A four-state model of the occupation of 2πu in HgH₂, bounded by hand

HgH₂ is linear, in the order H–Hg–H along z. It has Hg–H = 1.66 Å. Take the Coulomb Hamiltonian Ĥ of 4 electrons (18 more are frozen) in 18 orbitals: 3σg² 2σu² of Hartree–Fock (RHF) in def2-TZVP (whose core potential replaces a further 60 electrons, not counted in the labels), and the span of their 16 most occupied MP2 natural virtuals. A is the occupation of 2πu, the number of electrons in that shell.

Keep only the RHF determinant Φ and the normalized parts 3σg² → 2πu² of ĤΦ, 2σu² → 4σg² of ĤΦ and 3σg 2σu → 2πu 2πg of ĤΦ. In that order, rounding defines a finite model. With rows separated by semicolons, the energy above Φ's, in 0.01 Eh, is
H = [0, 9, 8, 8; 9, 92, 0, −2; 8, 0, 80, 0; 8, −2, 0, 127],
and A = 0.1B, with
B = [0, 0, 0, 0; 0, 20, 0, 0; 0, 0, 0, 0; 0, 0, 0, 10].
Enclose ⟨B⟩ in the lowest eigenvector ψ of H, whose eigenvalue is E₀. Bounds are rounded outwards.

The bounds on s² and 2sΔ, and the second proof's energy U, are rounded up before they are used. Widths and the percentage come from the printed numbers.

Without its first row and column, H has Gershgorin discs that start at 92 − 2 = 90, 80 and 127 − 2 = 125. By interlacing, its second eigenvalue is at least β = 80. The discs of B give 0 ≤ B ≤ 20. A trial vector with mean energy U and variance σ² is within an angle of ψ whose sine s obeys s² ≤ σ²/(σ² + (β − U)²). If B has mean b and variance Δ² in it, splitting ψ along and across it gives b − 2sΔ − s²(b − 0) ≤ ⟨B⟩ ≤ b + 2sΔ + s²(20 − b).

Φ itself has U = b = 0, σ² = 9² + 8² + 8² = 209 and Δ² = 0. So s² ≤ 209/(209 + 80²) ≈ 0.0317, 2sΔ ≤ 0, and ⟨B⟩ lies in [0.00, 0.64].

First-order perturbation theory gives (1, −9/92, −8/80, −8/127), and 20 times that rounds to v = (20, −2, −2, −1). Then v·v = 409, Hv = (−42, −2, 0, 37) and Bv = (0, −40, 0, −10), so U = −873/409 ≈ −2.13447, σ² = 3137/409 − U² ≈ 3.1139, b = 90/409 ≈ 0.220 and Δ² = 1700/409 − b² ≈ 4.108. So s² ≤ 3.1139/(3.1139 + 82.134²) ≈ 0.000462, 2sΔ ≤ 0.0872, and ⟨B⟩ lies in [0.13, 0.32].

Correcting each entry but the first by its residual over H_ii − U gives (20, −2 + 6.3/94.1, −2 + 4.3/82.1, −1 − 34.9/129.1), and 5 times that rounds to v = (100, −10, −10, −6). Then v·v = 10236, Hv = (−218, −8, 0, 58) and Bv = (0, −200, 0, −60), so U = −22068/10236 ≈ −2.155920, σ² = 50952/10236 − U² ≈ 0.32973, b = 2360/10236 ≈ 0.231 and Δ² = 43600/10236 − b² ≈ 4.206. So s² ≤ 0.32973/(0.32973 + 82.156²) ≈ 4.89×10⁻⁵, 2sΔ ≤ 0.0287, and ⟨B⟩ lies in [0.201, 0.261].

A second proof needs no gap. If H + λB − L is positive, its mean in ψ gives λ⟨B⟩ ≥ L − E₀ ≥ L − U, with U = −2.1559 from the last v. Each L is just under the lowest eigenvalue of H + λB, found numerically, at the best of 12 round λ of each sign. For λ = 0.2 and L = −2.1159 that matrix is [2.1159, 9, 8, 8; 9, 98.1159, 0, −2; 8, 0, 82.1159, 0; 8, −2, 0, 131.1159]. Eliminating from the last row up, exactly but shown rounded, leaves [1.62778, 9.12203, 8; 9.12203, 98.08539, 0; 8, 0, 82.1159], then [0.8484, 9.12203; 9.12203, 98.08539], and finally 0.8484 − 9.12203²/98.08539 ≈ 4×10⁻⁵. All pivots are positive, so ⟨B⟩ ≥ (−2.1159 + 2.1559)/0.2 = 0.2.

For λ = −0.2 and L = −2.2053 that matrix is [2.2053, 9, 8, 8; 9, 90.2053, 0, −2; 8, 0, 82.2053, 0; 8, −2, 0, 127.2053]. Eliminating from the last row up, exactly but shown rounded, leaves [1.70218, 9.12578, 8; 9.12578, 90.17385, 0; 8, 0, 82.2053], then [0.92364, 9.12578; 9.12578, 90.17385], and finally 0.92364 − 9.12578²/90.17385 ≈ 9×10⁻⁵. All pivots are positive, so ⟨B⟩ ≤ (−2.2053 + 2.1559)/(−0.2) = 0.247.

The second proof's interval is 1.3 times narrower than the first proof's best. Together they put ⟨B⟩ in [0.201, 0.247], and this model's ⟨A⟩ in [0.0201, 0.0247]. Diagonalization (uncertified) gives E₀ = −2.1589, a second eigenvalue of 80.7 against β = 80, and ⟨B⟩ = 0.223, of whose size the width is 21%. With all ¹Ag states of these orbitals, ⟨A⟩ would be 0.02; the bounds cover neither the truncation nor the rounding.